Anticommuting sets for an Ising model with Dzyaloshinskii–Moriya terms on a triangle

Each site has a spin ½ with Pauli matrices X, Y, Z, and a string is a product of these. Enclose the lowest eigenvalue E₀ of
  (a) H = Z₁Z₂ + Z₁Z₃ + Z₂Z₃ + 2X₁Z₂ − 2Z₁X₂ + 2X₁Z₃ − 2Z₁X₃ + 2X₂Z₃ − 2Z₂X₃
  (b) H = −2Z₁Z₂ − 2Z₁Z₃ − 2Z₂Z₃ + X₁Z₂ − Z₁X₂ + X₁Z₃ − Z₁X₃ + X₂Z₃ − Z₂X₃

Bounds are rounded outwards (lower ones down, upper ones up). Percentages come from the rounded numbers as printed.

(a) Giving each term its own lowest eigenvalue, E₀ ≥ −15. These terms anticommute:
  Z₁Z₂ with X₁Z₂, Z₁X₂, X₁Z₃, X₂Z₃
  Z₁Z₃ with X₁Z₂, X₁Z₃, Z₁X₃, Z₂X₃
  Z₂Z₃ with Z₁X₂, Z₁X₃, X₂Z₃, Z₂X₃
  X₁Z₂ with Z₁X₃, X₂Z₃
  Z₁X₂ with X₁Z₃, Z₂X₃
  X₁Z₃ with Z₂X₃
  Z₁X₃ with X₂Z₃
A sum Σ aP of mutually anticommuting strings squares to Σ a², so it is at least −√(Σ a²). Splitting the terms into such groups,
  −2Z₁X₂ + Z₁Z₂ + 2X₁Z₃ ≥ −√(4 + 1 + 4) = −3
  2X₁Z₂ − 2Z₁X₃ + 2X₂Z₃ ≥ −√(4 + 4 + 4) = −2√3
  −2Z₂X₃ + Z₂Z₃ ≥ −√(4 + 1) = −√5
  Z₁Z₃ ≥ −1
and E₀ ≥ −4 − 2√3 − √5 ≥ −9.7002.

Putting a = ⟨P⟩ gives Σ⟨P⟩² ≤ 1 on any such set. These inequalities can be added with weights, even where the sets overlap. The weighted sets
  2 × {Z₁X₂, X₁Z₃, Z₂X₃}
  1 × {Z₁Z₃, X₁Z₂, Z₁X₃}
  1 × {Z₁Z₂, X₁Z₂, X₂Z₃}
  1 × {Z₂Z₃, Z₁X₃, X₂Z₃}
add up to ⟨Z₁Z₂⟩² + ⟨Z₁Z₃⟩² + ⟨Z₂Z₃⟩² + 2⟨X₁Z₂⟩² + 2⟨Z₁X₂⟩² + 2⟨X₁Z₃⟩² + 2⟨Z₁X₃⟩² + 2⟨X₂Z₃⟩² + 2⟨Z₂X₃⟩² ≤ 5. By Cauchy–Schwarz, with each squared coupling divided by its coefficient in that sum,
  ⟨H⟩² ≤ 5·(1 + 1 + 1 + 4/2 + 4/2 + 4/2 + 4/2 + 4/2 + 4/2) = 75,
so E₀ ≥ −5√3 ≥ −8.6603.

For an upper bound, take the state (unnormalized, with Z = 1 on ↑):
  |↑↑↑⟩ + 5|↑↑↓⟩ + 6|↑↓↓⟩ + 2|↓↑↑⟩ − 4|↓↓↑⟩ + 4|↓↓↓⟩ on sites 1, 2 and 3, with ⟨X₁Z₂⟩ = ⟨X₁Z₃⟩ = −22/49, ⟨Z₁X₂⟩ = 38/49, ⟨Z₁Z₂⟩ = 9/49, ⟨Z₁X₃⟩ = ⟨Z₂X₃⟩ = 3/7, ⟨Z₁Z₃⟩ = −32/49, ⟨X₂Z₃⟩ = −38/49, ⟨Z₂Z₃⟩ = 8/49
This gives ⟨H⟩ = 9/49 − 32/49 + 8/49 + 2·(−22/49) − 2·(38/49) + 2·(−22/49) − 2·(3/7) + 2·(−38/49) − 2·(3/7) = −339/49 ≤ −6.9183.

Hence −8.6603 ≤ E₀ ≤ −6.9183, a gap of 25% of the trial energy's depth below the spectrum's mean (at 0). Numerically (uncertified) E₀ ≈ −6.9248, so the lower bound has over 99% of the slack.

(b) Term by term, E₀ ≥ −12. Grouping the terms,
  X₁Z₂ − 2Z₁Z₂ ≥ −√(1 + 4) = −√5
  −Z₁X₃ + X₂Z₃ − 2Z₂Z₃ ≥ −√(1 + 1 + 4) = −√6
  −Z₂X₃ + X₁Z₃ − 2Z₁Z₃ ≥ −√(1 + 1 + 4) = −√6
  −Z₁X₂ ≥ −1
and E₀ ≥ −1 − √5 − 2√6 ≥ −8.1351.

The weighted sets
  1 × {Z₁Z₂, Z₁X₂, X₁Z₃}
  1 × {Z₁Z₃, X₁Z₂, Z₁X₃}
  1 × {Z₁Z₃, X₁Z₃, Z₂X₃}
  1 × {Z₁Z₂, X₁Z₂, X₂Z₃}
  1 × {Z₂Z₃, Z₁X₂, Z₂X₃}
  1 × {Z₂Z₃, Z₁X₃, X₂Z₃}
add up to 2⟨Z₁Z₂⟩² + 2⟨Z₁Z₃⟩² + 2⟨Z₂Z₃⟩² + 2⟨X₁Z₂⟩² + 2⟨Z₁X₂⟩² + 2⟨X₁Z₃⟩² + 2⟨Z₁X₃⟩² + 2⟨X₂Z₃⟩² + 2⟨Z₂X₃⟩² ≤ 6. By Cauchy–Schwarz,
  ⟨H⟩² ≤ 6·(4/2 + 4/2 + 4/2 + 1/2 + 1/2 + 1/2 + 1/2 + 1/2 + 1/2) = 54,
so E₀ ≥ −3√6 ≥ −7.3485.

For an upper bound, take the state:
  4|↑↑↑⟩ + |↑↑↓⟩ − |↓↑↑⟩ on sites 1, 2 and 3, with ⟨X₁Z₂⟩ = ⟨X₁Z₃⟩ = −4/9, ⟨Z₁X₂⟩ = ⟨X₂Z₃⟩ = 0, ⟨Z₁Z₂⟩ = ⟨Z₂Z₃⟩ = 8/9, ⟨Z₁X₃⟩ = ⟨Z₂X₃⟩ = 4/9, ⟨Z₁Z₃⟩ = 7/9
This gives ⟨H⟩ = −2·(8/9) − 2·(7/9) − 2·(8/9) − 4/9 − 4/9 − 4/9 − 4/9 = −62/9 ≤ −6.8888.

Hence −7.3485 ≤ E₀ ≤ −6.8888, a gap of 6.7% of the trial energy's depth below the spectrum's mean (at 0). Numerically E₀ ≈ −6.9418, so the lower bound has 88% of the slack.